Ground-state conditions on ⟨YY⟩ for the spin-1/2 XYZ model in a field on the bilayer ruby lattice, J = (1, 1, 1), η = 0.5, Δ = 0.2, h = 3.5

Spins 1/2 with Pauli matrices X, Y, Z sit on the infinite bilayer ruby lattice. Its 2D cell has twelve sites (A1 to A12), and A4(0,1) is A4 shifted by (0,1) cells. Each cell's 30 bonds form three symmetry classes:
class 1, J₁ = 1: A1–A3, A1–A9, A2–A4, A2–A5, A3–A9, A4–A5, A6–A8, A6–A12, A7–A10, A7–A11, A8–A12, A10–A11 (in a layer, making triangles)
class 2, J₂ = 1: A1–A2, A1–A4(0,1), A2–A9(−1,0), A3–A4(1,0), A3–A5, A5–A9(0,−1), A6–A10(1,0), A6–A11, A7–A8, A7–A12(−1,0), A8–A10(0,1), A11–A12(0,−1) (in a layer, making hexagons)
class 3, J₃ = 1: A1–A8, A2–A7, A3–A6, A4–A10, A5–A11, A9–A12 (rungs, making dimers)
H = Σ J (XᵢXⱼ + η YᵢYⱼ + Δ ZᵢZⱼ) − h Σ Zᵢ counts each bond once, with η = 0.5, Δ = 0.2 and h = 3.5. Bound y₂, the mean of ⟨YY⟩ over the class-2 bonds, from both sides, for every periodic state that has the least energy per site, e.

Bounds and ranges are rounded outwards (lower ends down, upper ends up). Widths and percentages come from the printed numbers.

Let x₁, x₂, x₃ be the means of ⟨XX⟩ over each class, y₁, y₂, y₃ those of ⟨YY⟩ over each class, z₁, z₂, z₃ those of ⟨ZZ⟩ over each class and m that of ⟨Z⟩ over the sites. Then e = x₁ + x₂ + 0.5 x₃ + 0.5 y₁ + 0.5 y₂ + 0.25 y₃ + 0.2 z₁ + 0.2 z₂ + 0.1 z₃ − 3.5 m. A ground state is stationary, ⟨[H, O]⟩ = 0 for any local O. It is also stable, ⟨P†[H, P]⟩ ≥ 0, as no local operator P can lower its energy (Bratteli–Kishimoto–Robinson). Both conditions are linear in the state, so they survive averaging over symmetries.

Call A1 site 0 and its neighbours A3, A9, A2, A4(0,1), A8 sites 1 to 5. Then
  [H, X₀]/2i = −3.5 Y₀ + 0.2 Y₀Z₁ + 0.2 Y₀Z₂ + 0.2 Y₀Z₃ + 0.2 Y₀Z₄ + 0.2 Y₀Z₅ − 0.5 Z₀Y₁ − 0.5 Z₀Y₂ − 0.5 Z₀Y₃ − 0.5 Z₀Y₄ − 0.5 Z₀Y₅
  [H, Y₀]/2i = 3.5 X₀ − 0.2 X₀Z₁ − 0.2 X₀Z₂ − 0.2 X₀Z₃ − 0.2 X₀Z₄ − 0.2 X₀Z₅ + Z₀X₁ + Z₀X₂ + Z₀X₃ + Z₀X₄ + Z₀X₅
For P = aX₀ + ibY₀, stability reads a²(3.5 m − 0.4 z₁ − 0.4 z₂ − 0.2 z₃ − y₁ − y₂ − 0.5 y₃) + 2ab(−3.5 + m) + b²(3.5 m − 0.4 z₁ − 0.4 z₂ − 0.2 z₃ − 2x₁ − 2x₂ − x₃) ≥ 0 for all real a and b. In particular a = ±b gives 9m − 0.8 z₁ − 0.8 z₂ − 0.4 z₃ − y₁ − y₂ − 0.5 y₃ − 2x₁ − 2x₂ − x₃ − 7 ≥ 0 and 5m − 0.8 z₁ − 0.8 z₂ − 0.4 z₃ − y₁ − y₂ − 0.5 y₃ − 2x₁ − 2x₂ − x₃ + 7 ≥ 0.

Any state bounds e from above. These repeat a unit along the given cell vectors, perhaps with commuting or disjoint gates on top, so that interval arithmetic can evaluate them on the infinite lattice.
optimized unit | repeated by | e ≤
24 unentangled spins | (1,0) (1,−2) | −3.1686
24 spins with 60 commuting gates exp(−iθSᶻSᶻ), one a bond, in local axes | (1,0) (1,−2) | −3.1707
two 12-site clusters | (1,0) (1,−2) | −3.1706
two 12-site clusters joined by eight 3-site gates | (1,0) (1,−2) | −3.1711

The matrix ⟨P†Q⟩ over any list of operators is positive semidefinite in every state. A ground state averaged over symmetries keeps its energy, so entries can be equated under translations and 24 point operations, and many vanish or coincide by spin symmetries and time reversal. Optimizing over the remaining entries, or moments, is a semidefinite program, whose dual certificate is verified in interval arithmetic. The list is centred on A1, with 1 included, and reach is the sum of an operator's sites' distances from the centre, in bonds. This positivity uses X, Y, Z to reach 1 (18); H's own bond strings to reach 2 (18); other Pauli strings on bonds to reach 2 (36); products of spins two steps apart to reach 2 (189). Stability uses X, Y, Z to reach 1 (18); bond strings to reach 1 (45). The equations come from those short products O of two listed operators whose commutator needs no new moment. Each row minimizes and maximizes y₂, and also e where no trial energy is assumed.
row | constraints | moments | equations | y₂ | width, of the possible 2 | e | seconds for y₂
1 | positivity, and e at most the unentangled state's | 1497 | 0 | −0.203 to 0.157 | 18% | ≥ −3.2102 | 3
2 | positivity, and e at most the best trial state's | 1497 | 0 | −0.198 to 0.152 | 18% | ≥ −3.2102 | 3
3 | positivity and stationarity, with no trial state | 1497 | 37 | −0.780 to 0.764 | 77% | −3.2099 to 4.0744 | 2
4 | row 3, and stability for P on one site | 1497 | 37 | −0.238 to 0.135 | 19% | −3.2099 to −3.0097 | 3
5 | row 3, and stability for sums of one-site operators | 1497 | 37 | −0.196 to 0.121 | 16% | −3.2099 to −3.0309 | 3
6 | row 5, with bond strings in those sums | 1497 | 37 | −0.175 to 0.117 | 15% | −3.2097 to −3.0480 | 3
7 | row 6 without stationarity | 1497 | 0 | −0.215 to 0.122 | 17% | −3.2100 to −3.0433 | 3
8 | row 6, and e at most the best trial state's | 1497 | 37 | −0.150 to 0.092 | 12% | ≥ −3.2097 | 3
9 | row 8 with longer lists | 3140 | 177 | −0.136 to 0.086 | 11% | ≥ −3.2042 | 23

Row 9 takes X, Y, Z to reach 2 (54); three-spin products to reach 2 (270) for positivity and X, Y, Z to reach 2 (54) for stability. The trial energy alone (row 2) leaves a window of 0.35, stability and stationarity alone (row 6) leave 0.292, and together (row 8) they leave 0.242. With no wavefunction at all, the conditions prove e ≤ −3.0480, which is weaker than even the unentangled state.

The rows' certificates aren't printed. Row 9 gives the best lower bound on e, and a trial state the best upper one. So −3.2042 ≤ e ≤ −3.1711, which is 0.0025 to 0.0356 below the unentangled state's −3.1686. Diagonalizing 12 sites with periods (1,0) (0,1) gives an uncertified −3.0693, which the upper bound rules out for the infinite lattice.
The result is −0.136 ≤ y₂ ≤ 0.086, from row 9. The unentangled state has 0.000, and the best trial state has −0.006. Row 8 also bounds other symmetry-averaged means:
mean | proved range
x₁ | −0.236 to −0.157
x₂ | −0.518 to −0.324
x₃ | −0.520 to −0.325
XX on A1–A6 (2 steps apart) | 0.138 to 0.241
XX on A1–A5 (2 steps apart) | 0.126 to 0.278
XX on A1–A11 (3 steps apart) | −0.307 to −0.092

At other fields, row 6 needs no trial state to give:
h | y₂ | e | width of e's range, relative to its lower end
0.5 | −0.859 to 0.397 | −2.0263 to −0.5299 | 74%
1.5 | −0.743 to 0.282 | −2.2071 to −1.1186 | 49%
2.5 | −0.490 to 0.143 | −2.5980 to −2.0427 | 21%
4.5 | 0.051 to 0.083 | −4.0665 to −4.0410 | 0.63%
5.5 | 0.055 to 0.062 | −5.0400 to −5.0343 | 0.11%
7.5 | 0.038 to 0.040 | −7.0247 to −7.0236 | 0.016%